3-state Potts model on the two-sublattice bcc lattice, with J₁, J₂, J₂′ and J₃

The infinite two-sublattice bcc lattice consists of the integer points (x, y, z) with all three coordinates even (type A) or all odd (type B), with metric R² = x² + y² + z². Each site has one of 3 colours s, and H = Σ J δ(sᵢ, sⱼ), counting each pair once, with couplings labelled by symmetry class.

class | R² | example | pairs per site
1 | 3 | (0,0,0) to (1,1,1), A–B | 4
2 | 4 | (0,0,0) to (2,0,0), A–A | 3/2
2′ | 4 | (−1,1,1) to (1,1,1), B–B | 3/2
3 | 8 | (0,0,0) to (2,2,0), A–A | 3

Bound the ground-state energy per site, E₀, for (J₁, J₂, J₂′, J₃) = (20, 12, 14, 1), (4, 3, 2, 1) and (3, −1, 3, 2).

With spatial averages P = ⟨δ(sᵢ, sⱼ)⟩, the energy per site is E = 4J₁P₁ + (3/2)J₂P₂ + (3/2)J₂′P₂′ + 3J₃P₃. An inequality that holds in every state of a small cluster can be averaged over all the cluster's symmetry images. That makes it a linear constraint on these moments in any configuration, periodic or not. Below, a, b, c, … are the values on a cluster's sites, in order, and brackets give the classes of their pairs. Each step adds a constraint that the last optimum violates, and minimizes E again. The steps were picked from a wider search, with the final certificate known.

For (20, 12, 14, 1), E = 80P₁ + 18P₂ + 21P₂′ + 3P₃. Term by term, E ≥ 0 at the moments (P₁, P₂, P₂′, P₃) = (0, 0, 0, 0).
On the tetrahedron a (0,0,0), b (2,0,0), c (1,−1,1), d (1,1,1) [ac, ad, bc, bd in class 1; ab in 2; cd in 2′], unit weights give ⟨Σ N²⟩ = 4 + 8P₁ + 2P₂ + 2P₂′ ≥ 4+1+1, or L₁ = −1 + 4P₁ + P₂ + P₂′ ≥ 0. Here N is the total weight of the sites of one colour, and 3 integers with a given sum have the least Σ N² when as equal as possible. It was −1 at the last optimum; now linear programming gives E ≥ 18 at (0, 1, 0, 0).
On the rhombus a (1,1,−1), b (0,0,0), c (2,2,0), d (1,1,1) [ab, ac, bd, cd in 1; ad in 2′; bc in 3], unit weights give ⟨Σ N²⟩ = 4 + 8P₁ + 2P₂′ + 2P₃ ≥ 4+1+1, or L₂ = −1 + 4P₁ + P₂′ + P₃ ≥ 0. It was −1; now E ≥ 20 at (1/4, 0, 0, 0).
On the regular tetrahedron a (0,0,0), b (2,2,0), c (2,0,2), d (0,2,2) [all pairs in class 3], unit weights give ⟨Σ N²⟩ = 4 + 12P₃ ≥ 4+1+1, or L₃ = −1 + 6P₃ ≥ 0. It was −1; now E ≥ 121/6 at (5/24, 1/6, 0, 1/6).
On a (1,1,−1), b (0,0,0), c (2,0,0), d (0,2,0), e (1,1,1) [ab, ac, ad, be, ce, de in 1; bc, bd in 2; ae in 2′; cd in 3], unit weights give ⟨Σ N²⟩ = 5 + 12P₁ + 4P₂ + 2P₂′ + 2P₃ ≥ 4+4+1, or L₄ = −2 + 6P₁ + 2P₂ + P₂′ + P₃ ≥ 0. It was −1/4; now E ≥ 61/3 at (1/6, 1/3, 0, 1/3).
On the octahedron a (1,1,−1), b (0,0,0), c (2,0,0), d (0,2,0), e (2,2,0), f (1,1,1) [ab, ac, ad, ae, bf, cf, df, ef in 1; bc, bd, ce, de in 2; af in 2′; be, cd in 3], weights 2, 1, 1, 1, 1, 2 give ⟨Σ N²⟩ = 12 + 32P₁ + 8P₂ + 8P₂′ + 4P₃ ≥ 9+9+4, or L₅ = −5 + 16P₁ + 4P₂ + 4P₂′ + 2P₃ ≥ 0. It was −1/3; now E ≥ 41/2 at (1/8, 1/2, 0, 1/2).
The certificate is E − 41/2 = 16L₁ + 2L₂ + (1/2)L₅ + P₂′, in which no term is negative. From above, a search of periodic cells suggests colour 1 where x + y − z ≡ 1, 5 mod 8; colour 2 for 0, 3, 6; otherwise colour 3 (8-site cell). Per cell 4 of 32, 6 of 12, 0 of 12 and 12 of 24 pairs are alike, which matches the optimum, so E₀ = 41/2.
Relative to the ordering energy (a uniformly random configuration’s energy minus this one’s), 122/3 − 41/2 = 121/6, the gap went 102%, 12%, 2.5%, 1.7%, 0.83%, 0, and dropping one constraint reopens it to 20% (L₁), 5.0% (L₂) or 0.83% (L₅). For general couplings the multipliers are (4J₁ − 3J₂ − 12J₃)/2 on L₁, (2J₁ − 3J₂)/2 on L₂, (3J₂ + 6J₃ − 2J₁)/4 on L₅ and (3J₂′ − 2J₁)/2 on P₂′. Varying J₂′ alone, the proof holds for J₂′ ≥ 40/3.

For (4, 3, 2, 1), E = 16P₁ + (9/2)P₂ + 3P₂′ + 3P₃. With L₁ to L₅, E ≥ 31/6 at (1/6, 1/3, 1/6, 1/6).
On the centred tetrahedron a (0,0,0), b (2,2,0), c (1,1,1), d (2,0,2), e (0,2,2) [ac, bc, cd, ce in 1; ab, ad, ae, bd, be, de in 3], unit weights give ⟨Σ N²⟩ = 5 + 8P₁ + 12P₃ ≥ 4+4+1, or L₆ = −1 + 2P₁ + 3P₃ ≥ 0. It was −1/6; now E ≥ 83/16 at (1/8, 3/8, 1/4, 1/4).
On the octahedron a (1,1,−1), b (0,0,0), c (2,0,0), d (0,2,0), e (2,2,0), f (1,1,1), with [ab] for δ(a, b), add these lines, whose means follow the arrows:
  2([ab] + [ac] + [ad] + [ae] + [bf] + [cf] + [df] + [ef]) → 16P₁
  [bc] + [bd] + [ce] + [de] → 4P₂
  3[af] → 3P₂′
  [be] + [cd] → 2P₃
Over 3⁶ states the least sum is 5, so L₇ = −5 + 16P₁ + 4P₂ + 3P₂′ + 2P₃ ≥ 0. It was −1/4; now E ≥ 21/4 at (1/4, 1/6, 0, 1/6).
The certificate is E − 21/4 = (5/4)L₄ + (1/4)L₆ + (1/2)L₇ + (1/4)P₂′. Take colour 1 at (0,0,0), (2,0,0), (0,2,2), (2,2,2); colour 2 at (2,2,0), (1,1,1), (3,3,1), (0,0,2), (3,1,3), (1,3,3); otherwise colour 3, with periods (4,0,0), (0,4,0), (0,0,4) (16-site cell). Per cell 16 of 64, 4 of 24, 0 of 24 and 8 of 48 pairs are alike, which matches the optimum, so E₀ = 21/4.
Relative to the ordering energy, 53/6 − 21/4 = 43/12, the gap went 2.3%, 1.7%, 0, and dropping one constraint reopens it to 2.3% (L₄) or 1.7% (L₇). Dropping just L₆ costs nothing. As P₃ = 1/6 + (1/3)L₄ + (1/3)L₆ − (1/6)L₇ + (1/6)P₂′, any configuration within ε of E₀ has 1/6 − (1/3)ε ≤ P₃ ≤ 1/6 + (4/3)ε.

For (3, −1, 3, 2), E = 12P₁ − (3/2)P₂ + (9/2)P₂′ + 6P₃. With L₁ to L₇, E ≥ 21/10 at (1/5, 1, 0, 1/5).
On (0,0,0), (2,0,0), (0,2,0) [ab, ac in 2; bc in 3], weights −1, 1, 1 give ⟨Σ N²⟩ = 3 − 4P₂ + 2P₃ ≥ 1, or L₈ = 1 − 2P₂ + P₃ ≥ 0. It was −4/5; now E ≥ 27/10 at (1/5, 3/5, 0, 1/5).
On the tetrahedron a (0,0,0), b (2,0,0), c (0,2,0), d (0,0,2) [ab, ac, ad in 2; bc, bd, cd in 3], weights −1, 1, 1, 1 give ⟨Σ N²⟩ = 4 − 6P₂ + 6P₃ ≥ 1+1, or L₉ = 1 − 3P₂ + 3P₃ ≥ 0. It was −1/5; now E ≥ 14/5 at (1/5, 8/15, 0, 1/5).
On a (0,−2,0), b (−2,0,0), c (0,0,0), d (2,0,0), e (0,2,0), f (−1,−1,1), g (1,−1,1), k (−1,1,1), l (1,1,1), m (0,0,2), add:
  [af] + [ag] + [bf] + [bk] + [dg] + [dl] + [ek] + [el] + [fm] + [gm] + [km] + [lm] → 12P₁
  −([ac] + [bc] + [cd] + [ce]) − 2[cm] → −6P₂
  [fg] + [fk] + [gl] + [kl] → 4P₂′
  2([am] + [bm] + [dm] + [em]) + [ab] + [ad] + [be] + [de] → 12P₃
Over 3¹⁰ states the least sum is 2, so L₁₀ = −1 + 6P₁ − 3P₂ + 2P₂′ + 6P₃ ≥ 0. It was −1/5; now E ≥ 29/10 at (1/5, 7/15, 0, 1/5).
The certificate is E − 29/10 = (21/10)L₂ + (3/10)L₆ + (1/2)L₁₀ + (7/5)P₂′. Take colour 1 at (0,0,0), (2,0,0), (0,2,0), (2,2,0); colour 2 at (1,1,1), (3,3,1), (0,0,2), (2,0,2), (3,1,3), (1,3,3); otherwise colour 3, with periods (4,0,0), (0,4,0), (0,0,4) (16-site cell). Per cell 16 of 64, 12 of 24, 0 of 24 and 8 of 48 pairs are alike, and the moments are (1/4, 1/2, 0, 1/6), so 29/10 ≤ E₀ ≤ 13/4. The gap, (21/10)·(1/6) = 7/20, comes from L₂ = 1/6. The search did not close it.
Relative to the ordering energy, 7 − 13/4 = 15/4, the gap went 31%, 15%, 12%, 9.3%, and dropping one constraint widens it to 19% (L₂), 10% (L₆) or 12% (L₁₀). The simpler choice of colour 1 where x + y − z ≡ 1, 5 mod 8; colour 2 for 0, 3, 6; otherwise colour 3 (8-site cell) has moments (1/8, 1/2, 0, 1/2), so the certificate's nonzero terms are L₆ = 3/4 and L₁₀ = 5/4, and it lies (3/10)·(3/4) + (1/2)·(5/4) = 17/20 above the lower bound.

The searches whose results were kept took 0.3 s.